Lower bounds from spin-reflection positivity for a 16-site piece of the square lattice in the attractive Hubbard model

The sites, with one orbital each, lie on a square grid:

 1   2   3   4
 5   6   7   8
         9  10  11
        12  13  14
        15  16

The 22 nearest-neighbour bonds are 1–2–3–4, 5–6–7–8, 9–10–11, 12–13–14, 15–16, 1–5, 2–6, 3–7, 4–8, 7–9, 8–10, 9–12, 10–13, 11–14, 12–15 and 13–16. The Hamiltonian is H = −t Σ hᵢⱼ + U Σ nᵢ↑nᵢ↓, where hᵢⱼ = Σσ (c†ᵢσ cⱼσ + h.c.) hops along a bond. Here t = 1 and U = −6, so energies are in units of t.

E(N) is the lowest energy of this finite lattice model with N electrons. We certify E(4) and its even neighbours.

Bounds are rounded outwards (lower ones down, upper ones up), unless marked ≈. Differences and percentages come from the printed numbers, and errors marked < are rounded up.

Every multiplet of 4 electrons has a state with two of each spin. Its amplitudes form a 120×120 matrix W, indexed by the up and down occupations a and b. H acts as L(W) = TW + WT + D∘W, where T is the one-body operator for two spinless fermions, ∘ multiplies entries and D(a, b) = −6a·b. So D is minus a Gram matrix.

Replacing a Hermitian W by |W| can't raise that term and changes no other, so some lowest state has W₀ ⪰ 0 (Lieb). If W ≻ 0 and L(W) ⪰ eW, then E(4) tr(W₀W) = tr(W₀L(W)) ≥ e tr(W₀W). This matrix form of Barta's bound needs only 120×120 factorizations for 14,400 amplitudes. The one-electron levels are ±3.0125, ±2.4937, ±1.7597, ±1.4101, ±1.0678, ±0.5567, ±0.4135 and 0 (twice). W = 1 has L(W) = 2T − 12, so the lowest two give e ≈ 2×(−5.5062) − 12 = −23.0124. The best determinant found gives −14.80822 and a converged Lanczos vector −15.91883. Errors below are measured from the latter, as shares of the correlation energy between the two, 1.11061.

The matrix exp(−βT) is a number-projected BCS state, and multiplying its entries by exp(−gD), a Gutzwiller factor, keeps it positive. With tr W² = 1 and δ = 10⁻⁷ added to the diagonal, the largest e and the Rayleigh quotient bracket E(4) (a dash is below −100):

β | g = 0 | g = 0.05 | g = 0.1 | g = 0.2 | g = 0.3
0.15 | [−19.3, −14.3] | [−20.0, −13.8] | [−20.6, −13.4] | [−21.6, −12.8] | [−22.2, −12.4]
0.3 | [−20.6, −15.21] | [−18.0, −14.95] | [−18.8, −14.5] | [−20.3, −13.5] | [−21.4, −12.9]
0.4 | [−36, −15.28] | [−17.1, −15.30] | [−17.9, −14.97] | [−19.5, −14.0] | [−20.8, −13.1]
0.7 | [–, −14.6] | [−28, −15.39] | [−16.85, −15.58] | [−17.9, −14.8] | [−19.5, −13.8]
1.5 | [–, −13.4] | [−39, −14.4] | [−23.7, −15.25] | [−18.5, −15.49] | [−18.5, −14.5]
3 | [–, −12.9] | [−48, −13.9] | [−31, −14.7] | [−22.7, −15.38] | [−21.3, −14.7]

The best lower bound here, at β = 0.7 and g = 0.1, errs by 84%, and the best upper bound, at the same point, by 31%. Lanczos vectors grown from W = 1 needn't be positive, so δ is tuned for their lower bounds.

steps | least eigenvalue of W | δ | E(4) ≥ | error | E(4) ≤ | error
4 | −0.004 | 0.1 | −17.83 | 172% | −15.409 | 46%
8 | −0.01 | 0.03 | −17.60 | 151% | −15.835 | 7.5%
12 | −0.003 | 0.01 | −17.94 | 182% | −15.9107 | 0.73%
16 | 3×10⁻⁵ | 0.001 | −16.57 | 59% | −15.91801 | 0.074%
24 | 2×10⁻⁴ | 3×10⁻⁴ | −16.09 | 15% | −15.91880 | 0.0027%
32 | 2×10⁻⁴ | 3×10⁻⁵ | −15.933 | 1.3% | −15.91883 | <0.0010%

After 93 Lanczos steps, W's eigenvalues begin 0.685, 0.316, 0.265, 0.252 and 0.216. With δ = 10⁻⁹ it proves −15.91884 ≤ E(4) ≤ −15.91883, in 0.09 s. Other sectors go the same way.

N | size of W | free electrons | E(N) ≥ | E(N) ≤ | E(N) − E(N − 2)
2 | 16 | −6.0250 | −8.1261 | −8.1260 | –
4 | 120 | −11.0124 | −15.9189 | −15.9188 | [−7.7929, −7.7927]
6 | 560 | −14.5318 | −23.1801 | −23.1800 | [−7.2613, −7.2611]

So at N = 4 the next pair costs 0.5314 to 0.5318 more than the last, against 1.4680 for free electrons.